22 free fermions in a tromino

A ·
B C

A to C are unit squares. Spinless fermions fill the lowest 22 levels λₙ of the continuum −∇² in their union, which has hard walls. Bound each level and the total energy. Which level is sin πx sin πy?

Bounds are rounded outwards (lower ones down, upper ones up). Gaps and percentages come from the printed bounds.

With area 3, the Li–Yau bound on the sum is 2π×22²/3 ≥ 1013. Cutting the region into rectangles, and freeing each side that isn't entirely wall, lowers every level. A rectangle's levels are π² times the sum of (half-waves/length)² along x and y:

piece | size | hard on | levels/π²
A | 1×1 | left, right, top | 1 + (1/2)² = 5/4; 1 + (3/2)² = 13/4; 2² + (1/2)² = 17/4; 2² + (3/2)² = 25/4; 1 + (5/2)² = 29/4; 3² + (1/2)² = 37/4; 2² + (5/2)² = 41/4; too high: 3² + (3/2)² = 45/4
BC | 2×1 | left, right, bottom | (1/2)² + (1/2)² = 1/2; 1 + (1/2)² = 5/4; (1/2)² + (3/2)² = 5/2; (3/2)² + (1/2)² = 5/2; 1 + (3/2)² = 13/4; 2² + (1/2)² = 17/4; (3/2)² + (3/2)² = 9/2; 2² + (3/2)² = 25/4; (1/2)² + (5/2)² = 13/2; (5/2)² + (1/2)² = 13/2; 1 + (5/2)² = 29/4; (3/2)² + (5/2)² = 17/2; (5/2)² + (3/2)² = 17/2; 3² + (1/2)² = 37/4; 2² + (5/2)² = 41/4; too high: 3² + (3/2)² = 45/4

Hard partitions raise every level:

piece | size | levels/π²
A | 1×1 | 1 + 1 = 2; 1 + 2² = 5; 2² + 1 = 5; 2² + 2² = 8; 1 + 3² = 10; 3² + 1 = 10; 2² + 3² = 13; 3² + 2² = 13; too high: 1 + 4² = 17
BC | 2×1 | (1/2)² + 1 = 5/4; 1 + 1 = 2; (3/2)² + 1 = 13/4; (1/2)² + 2² = 17/4; 1 + 2² = 5; 2² + 1 = 5; (3/2)² + 2² = 25/4; (5/2)² + 1 = 29/4; 2² + 2² = 8; (1/2)² + 3² = 37/4; 1 + 3² = 10; 3² + 1 = 10; (5/2)² + 2² = 41/4; (3/2)² + 3² = 45/4; 2² + 3² = 13; 3² + 2² = 13; too high: (7/2)² + 1 = 53/4

Crouzeix–Raviart levels μₙ on triangles of diameter at most h give 1/λₙ ≤ 1/μₙ + (0.1893h)² (Liu). This proves λ₂₇ ≥ 140, which lets the Lehmann–Goerisch method turn 26 piecewise polynomial Ritz functions into lower bounds. Level by level, there are four lower bounds and two upper ones:

n | ≥ cut | ≥ enclosing 2×2 box | ≥ Liu | ≥ Lehmann | ≤ Ritz | ≤ partitioned
1 | 4.9 | 4.9 | 9.6 | 9.6397 | 9.6398 | 12.4
2 | 12.3 | 12.3 | 15.1 | 15.1972 | 15.1973 | 19.8
3 | 12.3 | 12.3 | 19.7 | 19.7392 | 19.7393 | 19.8
4 | 24.6 | 19.7 | 29.4 | 29.5214 | 29.5215 | 32.1
5 | 24.6 | 24.6 | 31.7 | 31.9126 | 31.9127 | 42.0
6 | 32.0 | 24.6 | 41.2 | 41.4744 | 41.4746 | 49.4
7 | 32.0 | 32.0 | 44.7 | 44.9484 | 44.9485 | 49.4
8 | 41.9 | 32.0 | 49.1 | 49.3480 | 49.3481 | 49.4
9 | 41.9 | 41.9 | 49.1 | 49.3480 | 49.3481 | 49.4
10 | 44.4 | 41.9 | 56.3 | 56.7095 | 56.7097 | 61.7
11 | 61.6 | 44.4 | 64.9 | 65.3765 | 65.3766 | 71.6
12 | 61.6 | 49.3 | 70.4 | 71.0577 | 71.0578 | 79.0
13 | 64.1 | 49.3 | 71.0 | 71.5726 | 71.5728 | 79.0
14 | 64.1 | 61.6 | 78.4 | 78.9568 | 78.9569 | 91.3
15 | 71.5 | 61.6 | 88.2 | 89.3014 | 89.3018 | 98.7
16 | 71.5 | 64.1 | 91.4 | 92.3067 | 92.3071 | 98.7
17 | 83.8 | 64.1 | 96.4 | 97.3802 | 97.3810 | 98.7
18 | 83.8 | 71.5 | 97.6 | 98.6956 | 98.6962 | 98.7
19 | 91.2 | 71.5 | 97.6 | 98.6958 | 98.6963 | 101.2
20 | 91.2 | 78.9 | 100.5 | 101.6045 | 101.6056 | 111.1
21 | 101.1 | 83.8 | 111.1 | 112.3664 | 112.3692 | 128.4
22 | 101.1 | 83.8 | 114.2 | 115.5179 | 115.5207 | 128.4

Below, bracketing sums the cut and partitioned columns, and the finer Liu row and the last row sum theirs. The other rows are separate runs. Rows with a polynomial degree use Lehmann–Goerisch and Ritz, on meshes that are plain or graded towards the re-entrant corners. Liu's totals are compared with the last upper bound.

method | size | total ≥ | total ≤ | gap/upper | time
bracketing | 2 and 2 pieces | 1217 | 1571 | 23% | –
Liu, h = 0.18 | 544 edges | 1271 | – | 12% | 0.1 s
Liu, h = 0.044 | 9088 edges | 1427 | – | 0.95% | 2.2 s
degree 2 | 161 functions | 1019 | 1498 | 32% | 30 ms
degree 3 | 385 functions | 1432 | 1444 | 0.83% | 60 ms
degree 3, graded | 487 functions | 1434.2 | 1443.2 | 0.62% | 70 ms
degree 5, graded | 1701 functions | 1440.670 | 1440.682 | 0.00083% | 0.2 s

The function sin πx sin πy vanishes on every grid line, so 2π² = 19.739… is an exact level. Only the enclosure of λ₃ contains it, so it is that level, and simple. It has 3 nodal domains, which is all that Courant's theorem allows.